A moment hierarchy for spins 1 on a hexagonal antiprism

All 12 sites have spin s = 1. H = Σ J Sᵢ·Sⱼ over 24 bonds:
J = 1 on the path 1–2–…–12, 1–6, 1–7, 1–8, 2–8, 2–9, 3–9, 3–10, 4–10, 4–11, 5–11, 5–12, 6–12, 7–12
It has 531,441 states and 24 site symmetries. Enclose its ground-state energy E₀.

Bounds are rounded outwards (lower ones down, upper ones up). Gaps and percentages come from the printed bounds.

Luttinger–Tisza. The matrix J has det(x − J) = x³(x + 2)⁴(x − 4)(x² − 2x − 2)². Its lowest eigenvalue is −2 (4-fold), so J + μ ⪰ 0 for μ = 2. Then H + ½Σ μSᵢ² is a sum of squares, and E₀ ≥ −½Σ μ s(s+1) = −½(12×2×2) ≥ −24.000. With s² instead, unentangled states have ⟨H⟩ ≥ −12.000.

Or split H into solvable pieces and their symmetry images, and add up the minima. S(A) sums the spins on the sites A:
  0.25 S₁·S(2,6) ≥ −0.25×1×(2 + 1) = −0.75 [12 images]
  0.25 S(1,2,8)² ≥ 0 [12 images]
Pairs in several pieces get their full J: 0.5 + 2×0.25 = 1 on 1–2; 2×0.5 = 1 on 1–7 (and pairs equivalent by symmetry). Subtract the squares' s(s+1) terms, 9×2 = 18. So E₀ ≥ −12×0.75 − 18 = −27.

From above, couple spins of sizes a and b to c (a ⊗ b → c), step by step. In a coupled state Sᵢ acts as gᵢS(A) (projection theorem), with g = 1 at first. Joining A to B adds the energy K times the product S(A)·S(B), where K = Σ J gᵢgⱼ over the bonds between them:
  Align S(1,5) to 2: g = 1/2.
  Align S(2,4) to 2: g = 1/2.
  Align S(7,9) to 2: g = 1/2.
  Align S(10,12) to 2: g = 1/2.
  S(7,9) with S₈, 2 ⊗ 1 → 1: product (2 − 6 − 2)/2 = −3, K = 2×1×(1/2) = 1, energy −3; g scales by (6 − 3)/2 = 3/2 and −1/2.
  S(1,5) with S₆, 2 ⊗ 1 → 1: product (2 − 6 − 2)/2 = −3, K = 2×1×(1/2) = 1, energy −3; g scales by (6 − 3)/2 = 3/2 and −1/2.
  S(7,8,9) with S(10,12), 1 ⊗ 2 → 1: product (2 − 2 − 6)/2 = −3, K = 2×1×(1/2)×(3/4) = 0.75, energy −2.25; g scales by (2 − 3)/2 = −1/2 and 3/2.
  S(2,4) with S₃, 2 ⊗ 1 → 1: product (2 − 6 − 2)/2 = −3, K = 2×1×(1/2) = 1, energy −3; g scales by (6 − 3)/2 = 3/2 and −1/2.
  S(7,8,9,10,12) with S₁₁, 1 ⊗ 1 → 0: product (0 − 2 − 2)/2 = −2, K = 2×1×(3/4) = 1.5, energy −3.
  S(1,5,6) with S(2,3,4), 1 ⊗ 1 → 0: product (0 − 2 − 2)/2 = −2, K = 2×1×(3/4)×(3/4) = 1.125, energy −2.25.
So E₀ ≤ −4×3 − 2×2.25 = −16.5, with S = 0.

Matrix-product states of spin 0 keeping 10, 30, 100 and 141 multiplets (1 s) certify E₀ ≤ −17.685, −17.964, −17.986 and −17.986. From below, minimize ⟨H⟩ over moments that obey ⟨O†O⟩ ≥ 0 for O in a growing span of operators, and two commutator conditions that any ground state meets. Quadratics are Sᵢ·Sⱼ, Sᵢ×Sⱼ and the symmetric traceless tensors SᵢᵃSⱼᵇ (also with i = j). Gaps are relative to the best trial energy, −17.986:
  the identity and the 12 spins, which is Luttinger–Tisza with the best μ (6 moments, <0.1 s): E₀ ≥ −24.000, gap 33%
  + quadratics on the 24 bonds (64 moments, <0.1 s): E₀ ≥ −18.888, gap 5.0%
  + quadratics on 48 pairs within distance 2 (121 moments, 0.1 s): E₀ ≥ −18.756, gap 4.3%
  + quadratics on all 66 pairs (126 moments, 0.2 s): E₀ ≥ −18.649, gap 3.7%
  + ⟨[H, Sᵢ·Sⱼ×Sₖ]⟩ = 0 (126 moments, 0.1 s): E₀ ≥ −18.634, gap 3.6%
  + ⟨[O†, [H, O]]⟩ ≥ 0 (126 moments, 0.4 s): E₀ ≥ −18.467, gap 2.7%
  + Sᵢ(Sⱼ·Sₖ) and Sᵢ·Sⱼ×Sₖ on connected sites (779 moments, 1 s): E₀ ≥ −18.201, gap 1.2%
So −1.5168 ≤ E₀/12 ≤ −1.4988. Entanglement gains at least −12 + 17.986 = 5.986, and the enclosure's width, 0.215, is 3.6% of that.

The quadratics gain 5.351 in reaching −18.649. That bound falls to −19.201 (10% of the gain lost) without Sᵢ·Sⱼ, falls to −21.944 (62% of the gain lost) without Sᵢ×Sⱼ and falls to −18.674 (under 1% of the gain lost) without the tensors.

Uncertified mean ⟨Sᵢ·Sⱼ⟩ in the last relaxation (trial state in brackets):
  distance 1: −1.284 (−1.318) on 12 pairs like 1–2, −0.233 (−0.181) on 12 pairs like 1–7
  distance 2: 0.585 (0.666) on 12 pairs like 1–3, 0.301 (0.222) on 12 pairs like 1–9
  distance 3: −0.469 (−0.592) on 6 pairs like 1–4, −0.134 (−0.093) on 12 pairs like 1–10
The pieces' gap of 50% arises as the trial state's unrounded correlations give 0.25 S₁·S(2,6) ≈ −0.66 against −0.75 and 0.25 S(1,2,8)² ≈ 0.66 against 0.

With ⟨H⟩ at most the trial energy, quadratics and commutators certify that in any ground state ⟨Sᵢ·Sⱼ⟩, averaged over the 12 pairs like 1–7, is in [−0.626, −0.081], out of [−2, 1]. Likewise S(S+1) ≤ 2.2, so the total spin is at most 1.